Eight neutrons in the 0i13/2 shell with a quadrupole force: bounds on the lowest I = 3 level

Eight neutrons occupy one j = 13/2 orbit, a finite basis of 14 states. In MeV,
H = −n₀ − 0.82 n₂ − 0.44 n₄ + 0.02 n₆ + 0.41 n₈ + 0.48 n₁₀ − 0.05 n₁₂,
where n_J counts the pairs of angular momentum J = 0, 2, …, 12. The pair energies are those of a pure quadrupole–quadrupole attraction, rounded. Bound E, the lowest of the five levels with total spin I = 3.

Bounds are rounded outwards (lower ones down, upper ones up), and the certificate's collected terms down. Gaps and percentages come from the printed numbers.

⟨H⟩ depends only on the mean n_J ≥ 0, so minimizing it under any conditions that every state obeys bounds E from below. There are 8·7/2 = 28 pairs, so E ≥ 28·(−1) = −28. Written as a sum over pairs, I² fixes X = 6 n₂ + 20 n₄ + 42 n₆ + 72 n₈ + 110 n₁₀ + 156 n₁₂ at I(I + 1) + 8·6·j(j + 1) = 12 + 2340 = 2352. These sum rules give −13.68, at n₀ = 168/13 and n₁₂ = 196/13.

The square of the rank-k multipole operator (k = 2, …, 13) can't be negative. Recoupled into pairs, it is G_k = 8 + 2 Σ R_k(J) n_J ≥ 0, with R_k(J) = −14{13/2 13/2 J; 13/2 13/2 k} (a 6j symbol). The six holes form pairs too. In a channel of w = 2J + 1 states, reordering the operators counts h_J = n_J + w(1 − 2·8/14) ≥ 0 of them, so n₀ ≥ 1/7, n₂ ≥ 5/7, n₄ ≥ 9/7, n₆ ≥ 13/7, n₈ ≥ 17/7, n₁₀ ≥ 3 and n₁₂ ≥ 25/7. With v particles unpaired (the seniority), the quasi-spin Casimir gives n₀ = (8 − v)(8 − v)/28. The levels divide into 1 with v = 4 and 4 with v = 6, so n₀ ≤ 4/7.

Of these 20 inequalities the minimum violates twelve. Each step imposes the violated one that raises the bound most. Only the closest runners-up are named, and bounds come from the unrounded minima.
1. G₃ = 8 − (48620 n₀ + 31603 n₂ + 2105 n₄ − 19994 n₆ − 16654 n₈ + 10725 n₁₀ + 17303 n₁₂)/24310 is −28.6 there. Imposing G₃ ≥ 0 gives E ≥ −6.14, at n₄ ≈ 12.61, n₆ ≈ 2.64 and n₁₂ ≈ 12.75. In its place, G₁₃ (which was −18) would give −7.65, G₅ (which was −30) would give −9.61 and n₁₀ ≥ 3 would give −11.25.
2. G₄ = 8 + (7956 n₀ + 3519 n₂ − 2263 n₄ − 3006 n₆ + 1494 n₈ + 2349 n₁₀ − 3861 n₁₂)/3978 is −13.5 there. Imposing G₄ ≥ 0 gives E ≥ −4.07, at n₀ ≈ 4.68, n₆ ≈ 9.51, n₈ ≈ 2.41 and n₁₂ ≈ 11.41. In its place, n₁₀ ≥ 3 would give −4.22, n₈ ≥ 17/7 would give −5.40 and G₁₂ (which was −5.5) would give −5.72.
3. G₅ = 8 − (184756 n₀ + 39083 n₂ − 81415 n₄ − 2886 n₆ + 64614 n₈ − 60159 n₁₀ + 73931 n₁₂)/92378 is −11.9 there. Imposing G₅ ≥ 0 gives E ≥ −3.04, at n₂ ≈ 3.30, n₄ ≈ 6.74, n₈ ≈ 6.76, n₁₀ ≈ 0.795 and n₁₂ ≈ 10.40. In its place, n₁₀ ≥ 3 would give −3.06.
4. Imposing n₁₀ ≥ 3 gives E ≥ −2.66, at n₂ ≈ 4.91, n₄ ≈ 1.69, n₆ ≈ 6.15, n₈ ≈ 2.52, n₁₀ = 3 and n₁₂ ≈ 9.74. In its place, G₆ (which was −3.5) would give −2.90.
5. Imposing n₀ ≥ 1/7 gives E ≥ −2.66, at n₀ = 1/7, n₂ ≈ 4.63, n₄ ≈ 1.90, n₆ ≈ 6.05, n₈ ≈ 2.54, n₁₀ = 3 and n₁₂ ≈ 9.74.
Now all 20 hold. For a certificate, subtract the conditions with rounded multipliers, collect terms, and give all 28 pairs the lowest coefficient:
H ≥ H − 0.4729 G₃ − 0.2732 G₄ − 0.0822 G₅ − 0.172 h₁₀ − 0.01708 h₀ − 0.006865 (X − 2352)
≥ 10.0385 − 0.4533 n₀ − 0.4534 n₂ − 0.4534 n₄ − 0.4534 n₆ − 0.4534 n₈ − 0.4534 n₁₀ − 0.4534 n₁₂
≥ 10.0385 − 28·0.4534 ≥ −2.66.
Leaving out one group at a time, the linear program falls to −5.73 without the odd-rank G_k, to −3.25 without the even-rank G_k and to −2.89 without the hole pairs, and can spare seniority.

Trial states in this sector bound E from above. The one of seniority 4, with n_J ≈ 0.57, 2.10, 2.95, 4.18, 5.13, 6.59, 6.48, gives E ≤ 1.44. The best I = 3 vector in 139 determinants (70 ms), with n_J ≈ 0.20, 2.63, 3.31, 4.28, 4.94, 5.16, 7.48, gives E ≤ 0.41. (A state of greatest G₂ does as well, to two decimals.) The best vector's excess of 3.07 MeV over −2.66 comes from the certificate's terms (multiplier times value in the unrounded state), led by 0.4729·3.21 for G₃ (49%), 0.2732·3.25 for G₄ (29%), 0.172·2.16 for h₁₀ (12%) and 0.0822·3.46 for G₅ (9%). The other 1% is rounding.

For O of the form a†a†a† (T1) or a†a†a (T2), the three-body terms of O†O + OO† ≥ 0 cancel, which leaves 34 matrix conditions on the n_J, of size ≤ 7. Step 5 violates 22, above all T2 at rank 7/2. That one implies −69 n₀ − 4 n₂ + 70 n₄ + 16 n₆ − 13 n₈ + 124 n₁₀ − 90 n₁₂ ≥ 0, where step 5 has −336, and this cut alone gives −2.23. With all 34, a minimum (uncertified) has n_J ≈ 0.57, 2.82, 3.58, 4.14, 3.96, 4.60, 8.32.
conditions | E ≥ | gap | time
sum rules | −13.68 | 810% | <1 ms
linear program | −2.66 | 176% | 3 ms
+ T1 | −1.26 | 96% | 30 ms
+ T2 | −0.97 | 79% | 40 ms
Gaps to the upper bound are shares of the 1.74 MeV of binding below 2.15, the mean energy of all states. So −0.97 ≤ E ≤ 0.41 MeV, with the lower bound from the T2 row, whose own certificate isn't printed.

Adding ⟨H⟩ ≤ 0.41 and extremizing each n_J encloses its mean in the true lowest state.
J | linear program | + T1, T2
0 | 0.14 to 0.58 | 0.14 to 0.58
2 | 0.71 to 4.92 | 0.96 to 3.80
4 | 1.28 to 7.55 | 1.50 to 5.58
6 | 1.85 to 8.65 | 2.39 to 7.07
8 | 2.42 to 8.32 | 2.98 to 6.73
10 | 3.00 to 8.63 | 4.01 to 7.24
12 | 6.40 to 9.74 | 6.85 to 8.34